Counting the bound states of a Morse-like well

(a) A particle on the line has H = −d²/dx² + V with V = 4e^(−4x) + (1/4)e^(−2x) − 4e^(−x) (ħ²/2m = 1). How many levels E₀ < E₁ < … lie below the continuum? Also enclose the highest of them.
(b) As in (a), with V = 4e^(−4x) + 2e^(−2x) − 4e^(−x).
(c) As in (a), with V = 4e^(−4x) + 4e^(−2x) − 4e^(−x).

Bounds are rounded outwards (lower ones down, upper ones up). Gaps and percentages come from the rounded numbers as printed.

(a) Put y = e^(−x) > 0, so that y′ = −y and V = 4y⁴ + y²/4 − 4y. The continuum starts at 0, which is also the min–max value of any level that doesn't exist.

The Morse potential V₀ = 9y² − 9y has levels eₙ = −(1 − n)² for n < 1, and a continuum from 0. Since
  V − V₀ = 4y⁴ − 35y²/4 + 5y = y(y − 5/6)²(4y + 14/3) + 2y(y − 15/16)² + 5y/3456 ≥ 0
min–max gives E₁ ≥ 0. So there is at most one level.

Take ψ = (1 + 5y)φ with φ = √y·e^(−7y/2), so that ψ′/φ = 35y²/2 − 4y − 1/2. Averaging over the normalized φ², ⟨yⁿ⁺¹⟩/⟨yⁿ⟩ = (n + 1)/7, so ⟨y⟩ = 1/7, ⟨y²⟩ = 2/49, ⟨y³⟩ = 6/343, ⟨y⁴⟩ = 24/2401, ⟨y⁵⟩ = 120/16807 and ⟨y⁶⟩ = 720/117649. Then
  norm = ⟨25y² + 10y + 1⟩ = 50/49 + 10/7 + 1 = 169/49
  kinetic = ⟨1225y⁴/4 − 140y³ − 3y²/2 + 4y + 1/4⟩ = 150/49 − 120/49 − 3/49 + 4/7 + 1/4 = 269/196
  potential = ⟨100y⁶ + 40y⁵ + 41y⁴/4 − 195y³/2 − 159y²/4 − 4y⟩ = 72000/117649 + 4800/16807 + 246/2401 − 585/343 − 159/98 − 4/7 = −682217/235298
and E₀ ≤ (269/196 − 682217/235298)/(169/49) < −0.4427. That is below 0, so the count is exactly one.

For real W(x), integrating ‖ψ′ + Wψ‖² by parts gives H = A†A + U, with A = d/dx + W and U = V + W′ − W². As A†A ≥ 0, E₀ ≥ inf U, and a number lies under U if the difference can be written with no negative term. With W = ky² + by + a, U = (4 − k²)y⁴ − 2bky³ + (−2ak − b² − 2k + 1/4)y² − (2ab + b + 4)y − a², and inf U is largest near a = 0.648, b = −1.48 and k = −1.37. For W = −4y²/3 − 23y/15 + 2/3,
  W′ = 8y²/3 + 23y/15 and W² = 16y⁴/9 + 184y³/45 + 43y²/75 − 92y/45 + 4/9
  U = 20y⁴/9 − 184y³/45 + 703y²/300 − 19y/45 − 4/9
  U + 47/100 = (20/9)(y² − 23y/25 + 1/10)² + (1/75)(y − 1/2)² + 7y²/1500 ≥ 0
so E₀ ≥ −47/100 = −0.47.

So −0.4700 ≤ E₀ ≤ −0.4427, a gap of 6.1% of its binding energy. Numerically (uncertified) E₀ ≈ −0.45012. On the same scale the lower bound misses it by 4.4%, and the upper by 1.6%.

(b) Put y = e^(−x) > 0, so that y′ = −y and V = 4y⁴ + 2y² − 4y.

The Morse potential V₀ = 9y² − 9y has levels eₙ = −(1 − n)² for n < 1, and a continuum from 0. Since
  V − V₀ = 4y⁴ − 7y² + 5y = y(y − 1)²(4y + 4) + 4y(y − 1/2)² + y² ≥ 0
min–max gives E₁ ≥ 0. So there is at most one level.

Take ψ = (1 + 5y/2)φ with φ = √y·e^(−15y/4), so that ψ′/φ = 75y²/8 − 1/2. Averaging over the normalized φ², ⟨yⁿ⁺¹⟩/⟨yⁿ⟩ = 2(n + 1)/15, so ⟨y⟩ = 2/15, ⟨y²⟩ = 8/225, ⟨y³⟩ = 16/1125, ⟨y⁴⟩ = 128/16875, ⟨y⁵⟩ = 256/50625 and ⟨y⁶⟩ = 1024/253125. Then
  norm = ⟨25y²/4 + 5y + 1⟩ = 2/9 + 2/3 + 1 = 17/9
  kinetic = ⟨5625y⁴/64 − 75y²/8 + 1/4⟩ = 2/3 − 1/3 + 1/4 = 7/12
  potential = ⟨25y⁶ + 20y⁵ + 33y⁴/2 − 15y³ − 18y² − 4y⟩ = 1024/10125 + 1024/10125 + 704/5625 − 16/75 − 16/25 − 8/15 = −53624/50625
and E₀ ≤ (7/12 − 53624/50625)/(17/9) < −0.2519. That is below 0, so the count is exactly one.

With W = ky² + by + a, U = (4 − k²)y⁴ − 2bky³ + (−2ak − b² − 2k + 2)y² − (2ab + b + 4)y − a², and inf U is largest near a = 0.496, b = −1.82 and k = −1.16. For W = −23y²/20 − 73y/40 + 1/2,
  W′ = 23y²/10 + 73y/40 and W² = 529y⁴/400 + 1679y³/400 + 3489y²/1600 − 73y/40 + 1/4
  U = 1071y⁴/400 − 1679y³/400 + 3391y²/1600 − 7y/20 − 1/4
  U + 27/100 = (y − 2/3)²[(7569/3200)(y − 4/29)² + 999y²/3200] + y³/40 + 23y²/1600 ≥ 0
so E₀ ≥ −27/100 = −0.27.

So −0.2700 ≤ E₀ ≤ −0.2519, a gap of 7.1% of its binding energy. Numerically (uncertified) E₀ ≈ −0.25455. On the same scale the lower bound misses it by 6.1%, and the upper by 1.0%.

(c) Put y = e^(−x) > 0, so that y′ = −y and V = 4y⁴ + 4y² − 4y.

The Morse potential V₀ = 16y² − 12y has levels eₙ = −(1 − n)² for n < 1, and a continuum from 0. Since
  V − V₀ = 4y⁴ − 12y² + 8y = y(y − 1)²(4y + 8) ≥ 0
min–max gives E₁ ≥ 0. So there is at most one level.

Take ψ = (1 + 11y/6)φ with φ = y^(1/3) e^(−11y/3), so that ψ′/φ = 121y²/18 + 11y/9 − 1/3. Averaging over the normalized φ², ⟨yⁿ⁺¹⟩/⟨yⁿ⟩ = (3n + 2)/22, so ⟨y⟩ = 1/11, ⟨y²⟩ = 5/242, ⟨y³⟩ = 10/1331, ⟨y⁴⟩ = 5/1331, ⟨y⁵⟩ = 35/14641 and ⟨y⁶⟩ = 595/322102. Then
  norm = ⟨121y²/36 + 11y/3 + 1⟩ = 5/72 + 1/3 + 1 = 101/72
  kinetic = ⟨14641y⁴/324 + 1331y³/81 − 242y²/81 − 22y/27 + 1/9⟩ = 55/324 + 10/81 − 5/81 − 2/27 + 1/9 = 29/108
  potential = ⟨121y⁶/9 + 44y⁵/3 + 157y⁴/9 + 11y³/9 − 32y²/3 − 4y⟩ = 595/23958 + 140/3993 + 785/11979 + 10/1089 − 80/363 − 4/11 = −3589/7986
and E₀ ≤ (29/108 − 3589/7986)/(101/72) < −0.1289. That is below 0, so the count is exactly one.

With W = by + a, U = 4y⁴ + (4 − b²)y² − (2ab + b + 4)y − a², and inf U is largest near a = 0.427 and b = −2.41. For W = 7/16 − 5y/2,
  W′ = 5y/2 and W² = 25y²/4 − 35y/16 + 49/256
  U = 4y⁴ − 9y²/4 + 11y/16 − 49/256
  U + 49/256 = 4y⁴ − 9y²/4 + 11y/16 = 4y²(y − 1/2)² + 4y(y − 13/32)² + 7y/256 ≥ 0
so E₀ ≥ −49/256 > −0.1915.

So −0.1915 ≤ E₀ ≤ −0.1289, a gap of 48% of its binding energy. Numerically (uncertified) E₀ ≈ −0.12998. On the same scale the lower bound misses it by 47%, and the upper by 0.83%.